A Schur complement for the transverse-field Ising model on the complete bipartite graph of 2 + 3 sites

The bonds ⟨ij⟩ are 1–3, 1–4, 1–5, 2–3, 2–4, 2–5. With Pauli matrices, H = Σ J ZᵢZⱼ − Σ h Xᵢ. Enclose the lowest eigenvalue E₀ for
  (a) J = 1; h = 1
  (b) J = −1; h = 4

Bounds, including intermediate ones, are rounded outwards (lower ones down, upper ones up). Percentages come from the rounded numbers as printed.

(a) No off-diagonal element is positive, so by Perron–Frobenius some ground state is nonnegative and has every symmetry. Up to the site permutations (3 4 5), (1 2) and (3 4), and flipping all spins, the amplitudes (with their weights) are ψ₁ on ↑↑↑↑↑ (2), ψ₂ on ↓↑↑↑↑ (4), ψ₃ on ↑↑↓↑↑ (6), ψ₄ on ↓↓↑↑↑ (2), ψ₅ on ↓↑↓↑↑ (12), ψ₆ on ↑↑↓↓↑ (6). The weight w counts the configurations that share an amplitude. H is symmetric for the squared norm Σ wψ², and ⟨H⟩ = Σ wψ(Hψ)/Σ wψ². On the amplitudes, H acts as
  (Hψ)₁ = 6ψ₁ − 2ψ₂ − 3ψ₃
  (Hψ)₂ = −ψ₁ − ψ₄ − 3ψ₅
  (Hψ)₃ = −ψ₁ + 2ψ₃ − 2ψ₅ − 2ψ₆
  (Hψ)₄ = −2ψ₂ − 6ψ₄ − 3ψ₆
  (Hψ)₅ = −ψ₂ − ψ₃ − 2ψ₅ − ψ₆
  (Hψ)₆ = −2ψ₃ − ψ₄ − 2ψ₅ − 2ψ₆

Single out ψ₄, which has the lowest diagonal entry. Call its index a, and write Hₐₖ for the coefficient of ψₖ in (Hψ)ₐ. The block Q of the other amplitudes has no positive off-diagonal element. So for any positive vector u, it exceeds the diagonal matrix of the ratios dₖ = (Qu)ₖ/uₖ by a sum of squares. Eliminating those amplitudes then proves H ≥ E, if E is below every dₖ and Σₖ HₐₖHₖₐ/(dₖ − E) ≤ Hₐₐ − E. With u = (1, …, 1) the ratios are 1, −4, −3, −5, −6, and E = −8.09 passes:
  2/(−4 + 8.09) + 3/(−6 + 8.09) ≤ 1.9245 ≤ −6 + 8.09 = 2.09.

With u = (1, 2, 1, 1, 2) the ratios are −1, −2, −5, −7, −4, and E = −7.29 passes:
  2/(−2 + 7.29) + 3/(−4 + 7.29) ≤ 1.2900 ≤ −6 + 7.29 = 1.29.

For an upper bound, ψ = (1, 4, 2, 22, 2, 6) has Hψ = (−8, −29, −13, −158, −16, −42) and ⟨H⟩ = (−16 − 464 − 156 − 6952 − 384 − 1512)/(2 + 64 + 24 + 968 + 48 + 216) = −4742/661 ≤ −7.1739. Second-order perturbation theory, Hₐₐ − Σₖ HₐₖHₖₐ/(Hₖₖ − Hₐₐ), gives −6 − 1/3 − 3/4 ≈ −7.083, provably too high.

Hence −7.29 ≤ E₀ ≤ −7.1739, a gap of 9.9% of the trial energy's depth below the best unsymmetrized configuration (at −6). Numerically (uncertified) E₀ ≈ −7.1800, so the lower bound has 95% of the slack.

(b) Now
  (Hψ)₁ = −6ψ₁ − 8ψ₂ − 12ψ₃
  (Hψ)₂ = −4ψ₁ − 4ψ₄ − 12ψ₅
  (Hψ)₃ = −4ψ₁ − 2ψ₃ − 8ψ₅ − 8ψ₆
  (Hψ)₄ = −8ψ₂ + 6ψ₄ − 12ψ₆
  (Hψ)₅ = −4ψ₂ − 4ψ₃ − 8ψ₅ − 4ψ₆
  (Hψ)₆ = −8ψ₃ − 4ψ₄ − 8ψ₅ + 2ψ₆

Single out ψ₅. With u = (12, 8, 9, 6, 7) the ratios are −61/3, −9, −122/9, −56/3, −82/7, and E = −20.47 passes:
  48/(−9 + 20.47) + 32/(−122/9 + 20.47) + 32/(−82/7 + 20.47) ≤ 12.4676 ≤ −8 + 20.47 = 12.47.

For an upper bound, ψ = (10, 7, 8, 5, 7, 6) has Hψ = (−212, −144, −160, −98, −140, −128) and ⟨H⟩ = (−4240 − 4032 − 7680 − 980 − 11760 − 4608)/(200 + 196 + 384 + 50 + 588 + 216) ≤ −20.3794. Second-order perturbation theory gives −8 − 6 − 16/3 − 16/5 ≈ −22.533, provably too low.

Hence −20.47 ≤ E₀ ≤ −20.3794, a gap of 0.63% of the trial energy's depth below the best unsymmetrized configuration (at −6). Numerically E₀ ≈ −20.3927, so the lower bound has 85% of the slack.